Covering a molecule with small reduced density matrices: 8 electrons in 7 orbitals of the cation N[CH+]N with its N1–C–N3–H7 dihedral at 90°

The cation CH₅N₂⁺ (SMILES N[CH+]N, with its heavy atoms numbered from the left), turned about its C–N3 bond so that the dihedral N1–C–N3–H7 is 90° (from 180°). Bond lengths in Å: N1–C, C–N3 1.30; N3–H8 1.01. We keep 8 electrons in 7 localized RHF/6-31G* orbitals, and freeze the other 16. Filled in the mean field: 1 = σ(C–N3), 2 = σ(N3–H8), 3 = π(N1–C), 4 = p(N3). Empty: 5 = π*(N1–C), 6 = σ*(N3–H8), 7 = σ*(C–N3).

H = Σ h_pq E_pq + ½ Σ (pq|rs)(E_pq E_rs − δ_qr E_ps), where E_pq = a_p†a_q + b_p†b_q, and a and b annihilate up and down electrons. Our bounds are for this finite model, defined by these rounded integrals, with h_pq = h_qp, (pq|rs) = (qp|rs) = (rs|pq) and all others zero. Repulsion integrals under 15 were replaced by their mean field. All energies are in millihartree.
h11 = −4789, h22 = −4261, h33 = −2920, h44 = −3943, h55 = −2998, h66 = −3044, h77 = −3418, h12 = −202, h14 = 33, h16 = −56, h17 = 369, h23 = −8, h24 = −2, h25 = −95, h26 = −566, h27 = 70, h35 = 296, h36 = 17, h56 = −58, h67 = 43
(11|11) = 828, (11|22) = 484, (11|33) = 333, (11|44) = 572, (11|55) = 474, (11|66) = 440, (11|77) = 733, (22|22) = 758, (22|33) = 225, (22|44) = 553, (22|55) = 296, (22|66) = 672, (22|77) = 483, (33|33) = 551, (33|44) = 252, (33|55) = 467, (33|66) = 210, (33|77) = 346, (44|44) = 637, (44|55) = 328, (44|66) = 495, (44|77) = 548, (55|55) = 541, (55|66) = 269, (55|77) = 484, (66|66) = 671, (66|77) = 439, (77|77) = 711
(12|12) = 23, (14|14) = 56, (15|15) = 24, (16|16) = 19, (17|17) = 165, (24|24) = 49, (25|25) = 17, (26|26) = 163, (27|27) = 24, (35|35) = 123, (46|46) = 23, (47|47) = 29, (57|57) = 33, (67|67) = 20
(11|17) = −41, (11|26) = 123, (11|27) = −35, (11|35) = −96, (11|56) = 21, (22|12) = 30, (22|16) = 28, (22|17) = −110, (22|23) = −24, (22|25) = 70, (22|26) = 58, (22|35) = −46, (22|56) = 31, (33|14) = −15, (33|17) = 54, (33|25) = −22, (33|26) = 23, (33|27) = −15, (33|35) = 85, (33|36) = −17, (44|12) = 18, (44|17) = −123, (44|25) = 35, (44|26) = 131, (44|35) = −48, (44|56) = 30, (44|67) = 16, (55|17) = 82, (55|23) = 16, (55|25) = −29, (55|26) = 45, (55|27) = −24, (55|35) = −40, (66|12) = 17, (66|16) = 22, (66|17) = −103, (66|23) = −22, (66|25) = 59, (66|35) = −39, (66|36) = 17, (66|56) = 22, (77|17) = −32, (77|26) = 126, (77|27) = −25, (77|35) = −95, (77|56) = 23
(12|16) = 18, (12|17) = −16, (12|57) = −15, (14|24) = 26, (14|47) = −30, (15|57) = 25, (16|67) = −16, (17|25) = −32, (17|26) = −51, (17|35) = −25, (17|56) = −19, (24|46) = 28, (24|47) = −15, (26|56) = 24, (27|67) = 18

We want to raise a lower bound on the energy E of the lowest singlet by treating small clusters of orbitals exactly. Which clusters should they be, and how much does it matter that they agree where they overlap? The variational 2-RDM (two-electron reduced density matrix) lower bound, or bootstrap, is a semidefinite program. Its unknowns are the one- and two-body moments (expectation values), and it minimizes ⟨H⟩ under conditions that the true state meets. The moments that it finds, the minimizer, need not be those of any state. They can be taken real, and averaged over spin rotations. We start with the sum rules ⟨N⟩ = 8, ⟨E_pq N⟩ = 8⟨E_pq⟩ and ⟨S²⟩ = 0, and with ⟨O†O⟩ ≥ 0 for every O that removes two electrons (the P condition), adds two (Q) or moves one (G). At each step we try several further conditions, and keep the cheapest that gains at least three quarters as much as the best.

For orbital 1, say, α1 = a1†a1, β1 = b1†b1, α1′ = 1 − α1, n1 = E11, m1 = 2 − n1, S1 is its spin, and z1 and s1 project on zero and single occupation. A configuration lists the number of electrons in each orbital. The upper bound comes from a truncated configuration-interaction (CI) trial state, here multireference CISD (up to two electrons moved from 2222000, 2202200 or 2022020), at −19681.104. Its main configurations, with their weights rounded down, are 2222000 96.2%, 2202200 2.0%, 2022020 0.66%, 0222002 0.34%, 2212100 0.28%, 1122011 0.10%. We build several such states with the help of full CI, which is affordable here, and pick one with a small error. Full CI also guides the search, by showing how much is left to gain. Numbers are computed in floating point unless they are called proved. Proved bounds are rounded outwards. Unproved energies and gains can be off by 1 in their last digit, as we round them so that they add up. Working uses the printed numbers, an expectation value given without working uses the unrounded moments, and a 0 may be a small number rounded.

Step 1. P, Q and G give −19684.691, which leaves a gap of 3.587. We show a few of the moments, rounded, in units of 10⁻⁴. We mostly pick ones that differ a lot from the trial state's, or that a test below depends on.
moment | meaning | trial state | minimizer
m1m3 | holes in σ(C–N3) times holes in π(N1–C) | 9 | 141
m1n7 | holes in σ(C–N3) times electrons in σ*(C–N3) | 168 | 209
m2m3 | holes in σ(N3–H8) times holes in π(N1–C) | 8 | 171
m3n6 | holes in π(N1–C) times electrons in σ*(N3–H8) | 15 | 212
n5n6 | electrons in π*(N1–C) times electrons in σ*(N3–H8) | 11 | 211
E53² | a pair from π(N1–C) to π*(N1–C) | −2840 | −2906
E71E52 | electrons from σ(C–N3) to σ*(C–N3) and from σ(N3–H8) to π*(N1–C) | 518 | 815
Against the trial state, the minimizer changes the terms of H that move no electrons by +5.35. Among the others, it saves most on moving two electrons from σ(C–N3) and σ(N3–H8) to π*(N1–C) and σ*(C–N3) (−1.90), then a pair from π(N1–C) to π*(N1–C) (−0.81), then a pair from σ(N3–H8) to σ*(N3–H8) (−0.80).
With K = n5 + n6 + n7 electrons excited, ⟨K(K − 1)⟩/⟨K⟩ would be 1 for double excitations alone. It is 0.99 in the trial state and 1.93 in the minimizer, whose excitations come in larger bunches.

Erdahl's T1 condition is ⟨O†O + OO†⟩ ≥ 0 for any sum O of products of three annihilators. The three-body terms cancel. T2 is like T1, but for products of a creator followed by two annihilators. The negative eigenvalues of the whole T1 matrix, over spin orbitals, add up to −915 in those units, with most weight on products of the orbitals 157 (10%), 236 (8%), 126 (6%) and 357 (5%). Those of T2 add up to −4623, led by 5†26 (3%), 5†36 (3%), 3†15 (3%) and 3†17 (3%).

To find the numbered tests, we scan thousands of simple inequalities at the minimizer, and pick a few that it breaks, favouring short ones with a large estimated gain.

(1) X = β3′ + α7 − α1′ takes integer values, so X(X − 1) ≥ 0.
⟨½X(X − 1)⟩ = ⟨α1′ − α1′β3′ − α1′α7 + β3′α7⟩ = 60 − 36 − 59 + 27 = −8, which is impossible. The trial state gives 2.2.

We can ask that a few orbitals have a positive reduced density matrix, with only the electron numbers and spins that the other orbitals can complete. Its higher moments are new unknowns, shared with any other condition on those orbitals.
A condition's cost is its number of Lagrange multipliers: one for an equation or inequality, and r(r + 1)/2 for each spin block with r rows, which makes 3724 for P, Q and G. Its least eigenvalue is that of its matrix at the current minimizer, in the moments' units, with a row for each distinct product of operators. Its gain is the rise in the bound when we add it and solve again. A density matrix has a row for each allowed state. Higher moments are chosen to make the least eigenvalue as large as possible, even where kept conditions share them.
We rank the small sets of orbitals by an estimate of their gain, and try the leading ones and a few others.
condition | cost | least eigenvalue | gain
density matrix of {1,3,7} | 105 | −1.3 | 0.271
density matrix of {1,6,7} | 105 | −1.1 | 0.249
density matrix of {2,3,7} | 105 | −0.57 | 0.016
density matrix of {2,5,6} | 105 | −2.0 | 0.899
We keep the density matrix of {2,5,6}, and the gap falls to 2.688.

T2′ extends T2 by letting each of its two squares add its own single annihilators, on any of the same orbitals, to O. Braces limit O to some orbitals. Doublet or quartet limits O to that spin. Occupation probabilities are only the diagonal of a density matrix: each pattern of up and down electrons on the orbitals gets a nonnegative probability. Three-positivity is ⟨O†O⟩ ≥ 0 for every O with terms of degree one and three, with the three-body moments as new unknowns.
How much of that density matrix was needed? Each of these follows from it, and is tried in its place.
condition | cost | least eigenvalue | gain | part of its gain
occupation probabilities of {2,5,6} | 36 | −0.22 | 0.010 | 1%
T1 on {2,5,6} | 37 | −4.7 | 0.047 | 5%
quartet T2 on {2,5,6} | 45 | −13 | 0.377 | 42%
density matrices of {2,5}, {2,6} and {5,6} | 45 | 0.07 | 0.000 | 0%
T2′ on {2,5,6} | 606 | −25 | 0.596 | 66%
T1 on {2,5,6} plus T2′ on {2,5,6} | 643 | – | 0.596 | 66%
three-positivity on {2,5,6} | 1094 | −21 | 0.889 | 99%

Step 2. The unit is now 10⁻⁵.
moment | meaning | trial state | minimizer
z4 | p(N3) empty | 38 | 98
m1m3 | holes in σ(C–N3) times holes in π(N1–C) | 87 | 1247
m2n7 | holes in σ(N3–H8) times electrons in σ*(C–N3) | 228 | 766
m3n7 | holes in π(N1–C) times electrons in σ*(C–N3) | 91 | 1306
E62² | a pair from σ(N3–H8) to σ*(N3–H8) | −16474 | −16932
⟨K(K − 1)⟩/⟨K⟩ is 1.60, against 0.99 in the trial state.

(2) The spin of p(N3) can't pair fully with π(N1–C) and π*(N1–C) at once. They have spin j ≤ 1, and its product with a spin ½ is at least −(j + 1)/2. So S4·(S3 + S5) ≥ −s4.
⟨s4 + S3·S4 + S4·S5⟩ = 15 + (−18) + (−17) = −20, which is impossible. The trial state gives 0.

(3) X = α1′ + α2′ − α7 takes integer values, so X(X − 1) ≥ 0.
⟨½X(X − 1)⟩ = ⟨α7 + α1′α2′ − α1′α7 − α2′α7⟩ = 590 + 114 − 561 − 200 = −57, which is impossible. The trial state gives 21.7.

An independent density matrix keeps its higher moments to itself, which matters only if it has two or more orbitals in common with another.
condition | cost | least eigenvalue | gain if independent | gain
density matrix of {1,2,7} | 105 | −4.2 | – | 0.153
density matrix of {1,3,7} | 105 | −9.7 | – | 0.201
density matrix of {1,6,7} | 105 | −13 | – | 0.289
density matrix of {2,6,7} | 105 | −14 | 0.198 | 0.230
density matrix of {3,4,5} | 105 | −0.64 | – | 0.030
density matrix of {3,4,7} | 105 | −0.40 | – | 0.006
We keep the density matrix of {1,6,7}, and the gap falls to 2.399.

Step 3. The unit is now 10⁻⁴.
moment | meaning | trial state | minimizer
m1m3 | holes in σ(C–N3) times holes in π(N1–C) | 9 | 127
m3n7 | holes in π(N1–C) times electrons in σ*(C–N3) | 9 | 133
n5n7 | electrons in π*(N1–C) times electrons in σ*(C–N3) | 16 | 135
E53² | a pair from π(N1–C) to π*(N1–C) | −2840 | −2897
E62² | a pair from σ(N3–H8) to σ*(N3–H8) | −1647 | −1698
⟨K(K − 1)⟩/⟨K⟩ is 1.52, against 0.99 in the trial state.

The negative eigenvalues of T1 add up to −649, led by 157 (7%), 135 (6%), 235 (6%) and 357 (6%). Those of T2 add up to −2984, led by 3†15 (4%), 5†37 (4%), 1†35 (3%) and 2†17 (3%).

condition | cost | least eigenvalue | gain if independent | gain
density matrix of {1,2,7} | 105 | −0.34 | 0.103 | 0.112
density matrix of {1,3,7} | 105 | −0.95 | 0.182 | 0.207
density matrix of {2,3,4} | 105 | −0.12 | – | 0.013
density matrix of {2,6,7} | 105 | −0.39 | 0.037 | 0.073
density matrix of {3,5,7} | 105 | −2.7 | – | 0.197
We keep the density matrix of {1,3,7}, and the gap falls to 2.192.

Step 4.
moment | meaning | trial state | minimizer
m1m3 | holes in σ(C–N3) times holes in π(N1–C) | 9 | 66
m3n7 | holes in π(N1–C) times electrons in σ*(C–N3) | 9 | 80
n5n7 | electrons in π*(N1–C) times electrons in σ*(C–N3) | 16 | 89
E53² | a pair from π(N1–C) to π*(N1–C) | −2840 | −2896
E62² | a pair from σ(N3–H8) to σ*(N3–H8) | −1647 | −1698
Against the trial state, the minimizer changes the terms of H that move no electrons by +4.71. Among the others, it saves most on moving a pair from σ(N3–H8) to σ*(N3–H8) (−0.82), then a pair from π(N1–C) to π*(N1–C) (−0.69), then two electrons from σ(C–N3) and σ(N3–H8) to π*(N1–C) and σ*(C–N3) (−0.61).
⟨K(K − 1)⟩/⟨K⟩ is 1.38, against 0.99 in the trial state.

condition | cost | least eigenvalue | gain if independent | gain
density matrix of {1,2,6} | 105 | −0.62 | 0.115 | 0.210
density matrix of {1,2,7} | 105 | −0.37 | 0.087 | 0.142
density matrix of {2,3,6} | 105 | −0.33 | 0.026 | 0.030
density matrix of {3,5,7} | 105 | −1.1 | 0.088 | 0.108
density matrix of {4,5,6} | 105 | −0.22 | 0.009 | 0.009
We keep the density matrix of {1,2,6}, and the gap falls to 1.982.

In one more step we solve with 6 conditions, but the one that we would keep narrows the gap by only 5%. We stop without it.

These four additions cost 420. Leaving out each addition in turn would lose 0.808, 0.350, 0.240 and 0.210. For comparison, P, Q and G would leave 1.325 with the density matrices of all triples at a cost of 3675, or 0.912 with all of T1 at a cost of 6958, or 0.154 with all of T2′ at a cost of 74781.

For the conditions that we kept, the Lagrange multipliers write H as a constant plus terms with nonnegative expectation values (a sum-of-squares certificate, too long to print). Rounding them and the trial state, checking in exact arithmetic and rounding the result outwards proves −19683.087 ≤ E ≤ −19681.104.
Evaluating the certificate in the trial state shows where the remaining gap is, rounded so as to add up: 0.168 in P, 0.333 in Q, 0.796 in G, 0.256 in the density matrix of {2,5,6}, 0.138 in the density matrix of {1,6,7}, 0.110 in the density matrix of {1,3,7} and 0.181 in the density matrix of {1,2,6}. Full CI gives −19681.214, so 0.110 of the gap is the trial state's own error.